Pairing of 27 active spin-½ fermions in an evenly spaced ladder of 6-fold levels: quasi-spin bounds

The model keeps six levels at ε = 0, 1, 2, 3, 4, 5 (in model units), with room for 3, 3, 3, 3, 3, 3 time-reversed pairs. Of the 27 spin-½ fermions, one in level 4 stays unpaired (seniority 1), and its fixed energy 3 is left out. With p_j pairs in level j, and S₊ = Σ S_j₊ creating a pair in any state,
H = 2 p₂ + 4 p₃ + 6 p₄ + 8 p₅ + 10 p₆ − G S₊S₋, G = 0.15.
Bound the lowest energy E in this sector.

Bounds are rounded outwards (lower ones down, upper ones up), and the terms that go into them to the safe side. Gaps come from the printed numbers, unless stated otherwise.

Blocking leaves Ω = 3, 3, 3, 2, 3, 3 places for 13 pairs. The levels are quasi-spins 3/2, 3/2, 3/2, 1, 3/2, 3/2, with S_j₊S_j₋ = p_j(Ω_j − p_j + 1). The Fermi sea p = (3, 3, 3, 2, 2, 0) gives E ≤ 46 − 0.15·(3·1 + 3·1 + 3·1 + 2·1 + 2·2) = 43.75. The total quasi-spin is ≤ 17/2, so its Casimir gives S₊S₋ ≤ 13·5 = 65 and E ≥ 46 − 0.15·65 = 36.25. The state φ that attains 65 fills each level to 13/17, and has energy (13/17)·84 − 9.75 ≤ 54.486.

Pair vibrations (RPA). Close the lowest five levels, with 14 pairs and energy 54. Let b = S_j₋/√Ω_j above and S_j₊/√Ω_j below. Then b†b is at most the number of excitations and [b, b†] ≤ 1, so Bogoliubov's sum of squares for true bosons, if stable, still bounds H from below. Give the bosons the coupling 0.12, and bound the other 0.03 of G by the Casimir. The modes solve
3/z + 3/(z − 2) + 3/(z − 4) + 2/(z − 6) + 3/(z − 8) + 3/(10 − z) = 1/0.12.
At z = 8.8127 the left side is at most 0.340418 + 0.440355 + 0.623351 + 0.711061 + 3.691400 + 2.526742 < 1/0.12, so this chemical potential is stable, and the roots below that are ≤ 0.2657, 2.3159, 4.379, 6.2942 and 8.8127. Their shifts from the closed levels give the zero-point energy, and the missing pair counts at the chemical potential, so E ≥ 54 − 8.8127 − (0.2657 − 0) − (2.3159 − 2) − (4.379 − 4) − (6.2942 − 6) − (8.8127 − 8) − 0.03·65 ≥ 41.169.

Two-level pieces. Write H as a sum of five pieces, each with one step of the spectrum and a share of G, so that E is at least the sum of their minima. With q pairs above level k, a piece is tridiagonal in q, for two quasi-spins that Perron–Frobenius makes maximal.
k | piece | quasi-spins | q | lowest ≥
1 | 2 q − 0.0015 S₊S₋ | 3/2, 7 | 10 to 13 | 19.9203
2 | 2 q − 0.0015 S₊S₋ | 3, 11/2 | 7 to 11 | 13.9382
3 | 2 q − 0.0285 S₊S₋ | 9/2, 4 | 4 to 8 | 7.0931
4 | 2 q − 0.06 S₊S₋ | 11/2, 3 | 2 to 6 | 2.4000
5 | 2 q − 0.0585 S₊S₋ | 7, 3/2 | 0 to 3 | −1.7305
Piece 1 has diagonal (19.9205, 21.928, 23.9415, 25.961) and off-diagonal −0.0015·(√132, 12, √78). Shifted by −19.9203, its pivots are 0.000200, 0.523, 4.02, 6.0 > 0.
Piece 2 has diagonal (13.9385, 15.937, 17.9415, 19.952, 21.9685) and off-diagonal −0.0015·(√192, √270, √240, √132). Shifted by −13.9382, its pivots are 0.000300, 0.559, 4.00, 6.01, 8.0 > 0.
Piece 5 has diagonal (−1.521, −0.2815, 1.192, 2.8995) and off-diagonal −0.0585·(√78, 12, √132). Shifted by 1.7305, its pivots are 0.210, 0.175, 0.104, 0.29 > 0.
Summing all five, E ≥ 41.621.

Cauchy–Schwarz. Here the hole ordering S₊S₋ = S₋S₊ + 9 does better. With weights w = 0.0483, 0.0614, 0.0845, 0.0903, 0.34, 0.3755 of sum 1, S₋S₊ ≤ Σ S_j₋S_j₊/w_j, so H ≥ Σ f_j(p_j) − 1.35 with convex f_j:
f₁ = −(0.15/0.0483)(p + 1)(3 − p), increments −3.106, 3.106, 9.317
f₂ = 2 p − (0.15/0.0614)(p + 1)(3 − p), increments −0.443, 4.443, 9.329
f₃ = 4 p − (0.15/0.0845)(p + 1)(3 − p), increments 2.225, 5.775, 9.325
f₄ = 6 p − (0.15/0.0903)(p + 1)(2 − p), increments 6.000, 9.322
f₅ = 8 p − (0.15/0.34)(p + 1)(3 − p), increments 7.559, 8.441, 9.324
f₆ = 10 p − (0.15/0.3755)(p + 1)(3 − p), increments 9.601, 10.399, 11.198
The 13 smallest increments end at 9.325 (next: 9.329) and give p = (3, 2, 3, 2, 3, 0), so E ≥ 0 − 3.329 + 12 + 12 + 24 − 1.1985 − 1.35 ≥ 42.122.

Barta. No off-diagonal element of H is positive, so E is at least the least local energy Hψ/ψ of any ψ > 0. With the amplitude Π x_j^p_j on each placement of the 13 pairs, Hψ/ψ = Σ 2ε_j p_j − G[13 + (Σ p_j/x_j)(Σ (Ω_j − p_j) x_j)]. For x = 1, 0.81, 0.612, 0.44, 0.228, 0.0734, the five lowest of the 115 fillings p and the highest are
(0, 2, 3, 2, 3, 3): 82 − 0.15·(13 + 65.9464·3.81) ≥ 42.361
(2, 0, 3, 2, 3, 3): 78 − 0.15·(13 + 65.4773·3.43) ≥ 42.361
(3, 1, 3, 0, 3, 3): 68 − 0.15·(13 + 63.1664·2.5) ≥ 42.362
(3, 3, 1, 0, 3, 3): 64 − 0.15·(13 + 62.3676·2.104) ≥ 42.366
(1, 1, 3, 2, 3, 3): 80 − 0.15·(13 + 65.7119·3.62) ≥ 42.368
(1, 3, 3, 2, 3, 1): 64 − 0.15·(13 + 40.933·2.1468) ≥ 48.868
So E ≥ 42.361.

The projected BCS state (S₁₊ + 0.77 S₂₊ + 0.55 S₃₊ + 0.33 S₄₊ + 0.11 S₅₊ + 0.029 S₆₊)¹³|blocked⟩/13! has a squared norm of about 4.40×10⁻⁸, the t¹³ coefficient of (1 + t)³ (1 + 0.5929 t)³ (1 + 0.3025 t)³ (1 + 0.1089 t)² (1 + 0.0121 t)³ (1 + 0.000841 t)³. It has ⟨p⟩ ≈ 2.99, 2.98, 2.95, 1.91, 1.95, 0.226 and, from unrounded values, Σ 2ε_j⟨p_j⟩ ≤ 47.08861 and ⟨S₊S₋⟩ ≥ 26.73082, so E ≤ 47.08861 − 0.15·26.73082 ≤ 43.0790. Barta's least and greatest local energies Hψ/ψ for a converged ψ > 0 (115 components, 20 ms) give 43.0446 ≤ E ≤ 43.0447, with ⟨p⟩ ≈ 2.99, 2.98, 2.95, 1.91, 1.95, 0.219. That upper bound is a gain of 0.7053 on the sea, of which this projected state misses 4.9%.

The column G = 0.15 gives the gap from each lower bound above to 43.0447, as a share of that gain. The other two use their own gains, and retuned, unrounded bounds.
method | G = 0.0375 | G = 0.15 | G = 0.6 | time
Casimir | 6168% | 963% | 92% | <1 ms
bosons | 273% | 266% | 52% | 0.2 s
two-level pieces | 1021% | 202% | 12% | 0.1 s
Cauchy–Schwarz | 804% | 131% | 45% | 60 ms
Barta | 304% | 97% | 4.8% | 90 ms